One electron in Li₂H₂⁷⁺, with neighbouring nuclei 0.5 bohr apart

Nuclei of charges 3, 1, 3 and 1 are fixed in order round a rhombus of side 0.5 bohr, starting at a 120° corner. In atomic units and in the continuum, an electron has h = −∇²/2 − Σ Zₖ/rₖ. Bound its lowest level E.

Final and intermediate bounds are rounded outwards (lower ones down, upper ones up), with their coefficients and those of P rounded in the safe direction and distances between nuclei down. Gaps come from the printed bounds.

1. The united atom. With kinetic shares 3/8, 1/8, 3/8, 1/8, h is an average of atoms of charge 8, so E ≥ −8²/2 = −32.

2. One function on each nucleus. With K = (κ² − ∇²)/2, each 1/rₖ is K/κ on e^(−κrₖ) and at most K/(2κ) on its K-orthogonal complement (Coulomb Sturmians). In K's inner product their normalized overlap is S = (1 + κd)e^(−κd) at distance d. So h's nth level is at least −κ²/2 if Σ Zₖ + λₙ ≤ 2κ, where λₙ is the nth largest eigenvalue of SₖₗZₗ.
At κ = 5.91, S is at most 0.2060 (d = 0.5) and 0.0367 (d = 0.5√3), and λ₁ is at most the largest row sum with the weights 1, 0.45, 1, 0.45:
nuclei 1 and 3: 3 + 3.9·0.2060 ≤ 3.804
nuclei 2 and 4: 1 + (6·0.2060 + 0.45·0.0367)/0.45 ≤ 3.784
As 8 + 3.804 ≤ 2·5.91, E ≥ −5.91²/2 ≥ −17.47.

3. Sharing between pairs of nuclei. Take a charge 3 from each end of 1–3 and a charge 1 from each end of 2–4, and share the kinetic energy in proportion to charge. That makes h an average of diatomics h′ with charges 4 and 4. Rounding a length down only lowers the lowest level of h′ (Lieb and Simon). Let R be a diatomic's length, and r₁ and r₂ the distances to its ends. Put ξ = (r₁ + r₂)/R, η = (r₂ − r₁)/R, x = η² and ψ = (ξ + c)^σ·e^(−pξ)P(x), with σ = 8R/(2p) − 1. Then h′ψ/ψ + 2p²/R² = (GP/P − f)/(2r₁r₂), where y = 1/(ξ + c),
f = σ[2pc + σ + 1 − 2(p(c² − 1) + cσ)y + (σ − 1)(c² − 1)y²] and GP = (1 − x)(p²P − 2P′ − 4xP″) + 4xP′.
By Barta's inequality, P > 0 and GP ≥ P·max f prove that h′ is at least −2p²/R². P comes from the power series, and a polynomial is nonnegative on [0, 1] if its coefficients' running sums are.
R = 0.5, p = 1.49: σ = 4/2.98 − 1 ≈ 0.34228, and c = 0.9 gives f ≤ 1.378 − 0.017y + 0.043y² ≤ 1.381 for 0 < y ≤ 1/1.9. P = 1 + 0.41x + 0.05x² has GP − 1.381P = 0.0191 − 0.016069x + 0.131714x² − 0.111005x³, with running sums 0.0191, 0.003031, 0.134745, 0.02374. So h′ ≥ −2·1.49²/0.5² ≥ −17.77.
R = 0.866, p = 2.27: σ = 6.928/4.54 − 1 ≈ 0.52599, and c = 0.9 gives f ≤ 2.952 − 0.044y + 0.048y² ≤ 2.952 for 0 < y ≤ 1/1.9. P = 1 + 1.1x + 0.32x² + 0.04x³ has GP − 2.952P = 0.0009 + 0.02809x + 0.236098x² + 0.119108x³ − 0.206116x⁴, with running sums 0.0009, 0.02899, 0.265088, 0.384196, 0.17808. So h′ ≥ −2·2.27²/0.866² ≥ −13.75.
Hence E ≥ −(3/4)·17.77 − (1/4)·13.75 ≥ −16.77.

4. A trial state. Put (3 + 3s + s²)e^(−s) at the centre of charge, with s = 6.7r. Its kinetic energy is (3/22)·6.7², and its potential is 6.7·v(s), with v = 1/s − (1/s + 148/99 + 98s/99 + 4s²/11 + 2s³/27 + 2s⁴/297)e^(−2s).
Charge 6 at distance 0.25: s = 1.675 and v ≥ 0.41558.
Charge 2 at distance 0.5√(3/4): s ≤ 2.9012 and v ≥ 0.31430.
So E ≤ (3/22)·6.7² − 6.7·(6·0.41558 + 2·0.31430) ≤ −14.79.

Result: −16.77 ≤ E ≤ −14.79. Relative to the trial state's total binding, 14.79, the gaps are 116% (united atom), 18.1% (Sturmians) and 13.4% (pairs of nuclei). A Gaussian basis gives −15.37 (uncertified), 1.4 above the lower bound and 0.58 below the upper. The nuclei repel by 21/0.5 + 1/(0.5√3) ≥ 43.15, so the total is at least 26.38, above the −9/2 of separated nuclei.

Second case. Nuclei of charges 3, 1, 3 and 1 are fixed in order round a rhombus of side 1.65 bohr, starting at a 120° corner.

1. The united atom. As in the last case.

2. One function on each nucleus.
At κ = 5.51, S is at most 0.0012 (d = 1.65) and 0.0001 (d = 1.65√3), and λ₁ is at most the largest row sum with the weights 1, 0.01, 1, 0.01:
nuclei 1 and 3: 3 + 3.02·0.0012 ≤ 3.004
nuclei 2 and 4: 1 + (6·0.0012 + 0.01·0.0001)/0.01 ≤ 1.721
As 8 + 3.004 ≤ 2·5.51, E ≥ −5.51²/2 ≥ −15.181.

3. A ball around each nucleus. For any vector field F, −∇² ≥ div F − F². Take F outward, of size Z(1 − x²) with x = r/a, in disjoint balls of radius a, and zero outside. In a ball that leaves the potential −W, with W ≤ Z²(1 − x²)²/2 + 2Zx/a + Σ Zₖ/(dₖ − ax), summed over the other nuclei at distances dₖ. That sum is convex, so it lies below its chord. The resulting quartic is convex for x ≥ 0.6, and below that x² − x⁴/2 ≥ 0.82x². Outside the balls the attraction is harmonic, so it peaks on a surface, where it's below W. Hence E ≥ −max W.
Nuclei 1 and 3, a = 0.825: the chord runs from 5/1.65 ≤ 3.031 to 5/0.825 ≤ 6.061, so
W ≤ 7.531 + 10.31x − 9x² + 9x⁴/2 ≤ max(7.531 + 0.6·10.31 − 0.36·7.38, 13.341) = 13.341.
Nuclei 2 and 4, a = 0.825: the chord runs from 6/1.65 + 1/2.857 ≤ 3.987 to 6/0.825 + 1/2.032 ≤ 7.765, so
W ≤ 4.487 + 6.203x − x² + x⁴/2 ≤ max(4.487 + 0.6·6.203 − 0.36·0.82, 10.19) = 10.19.
So E ≥ −13.341.

4. A trial state. Put e^(−s) at nucleus 1, with s = 3r. Its kinetic energy is (1/2)·3², and its potential is 3·v(s), with v = 1/s − (1/s + 1)e^(−2s).
Charge 3 at the centre: v = 1.
Charge 5 at distance 1.65: s = 4.95 and v ≥ 0.20195.
So E ≤ (1/2)·3² − 3·(3 + 5·0.20195) ≤ −7.529.

Result: −13.341 ≤ E ≤ −7.529. Relative to the trial state's total binding, 7.529, the gaps are 325% (united atom), 102% (Sturmians) and 77.2% (balls). A Gaussian basis gives −7.801 (uncertified). The nuclei repel by 21/1.65 + 1/(1.65√3) ≥ 13.077, so the total is at least −0.264, above the −9/2 of separated nuclei.

Third case. Nuclei of charges 3, 1, 3 and 1 are fixed in order round a rhombus of side 3 bohr, starting at a 120° corner.

1. The united atom. As in the last case.

2. A ball around each nucleus.
Nuclei 1 and 3, a = 1.5: the chord runs from 5/3 ≤ 1.667 to 5/1.5 ≤ 3.334, so
W ≤ 6.167 + 5.667x − 9x² + 9x⁴/2 ≤ max(6.167 + 5.667²/(4·7.38), 7.334) = 7.334.
Nuclei 2 and 4, a = 1.5: the chord runs from 6/3 + 1/5.196 ≤ 2.193 to 6/1.5 + 1/3.696 ≤ 4.271, so
W ≤ 2.693 + 3.412x − x² + x⁴/2 ≤ max(2.693 + 0.6·3.412 − 0.36·0.82, 5.605) = 5.605.
So E ≥ −7.334.

3. A trial state. Put e^(−s) at nucleus 1, with s = 3r. Its kinetic energy is (1/2)·3², and its potential is 3·v(s), with v = 1/s − (1/s + 1)e^(−2s).
Charge 3 at the centre: v = 1.
Charge 5 at distance 3: s = 9 and v ≥ 0.11111.
So E ≤ (1/2)·3² − 3·(3 + 5·0.11111) ≤ −6.166.

Result: −7.334 ≤ E ≤ −6.166. Relative to the trial state's total binding, 6.166, the gaps are 419% (united atom) and 18.9% (balls). The nuclei repel by 21/3 + 1/(3√3) ≥ 7.192, so the total is at least −0.142, above the −9/2 of separated nuclei.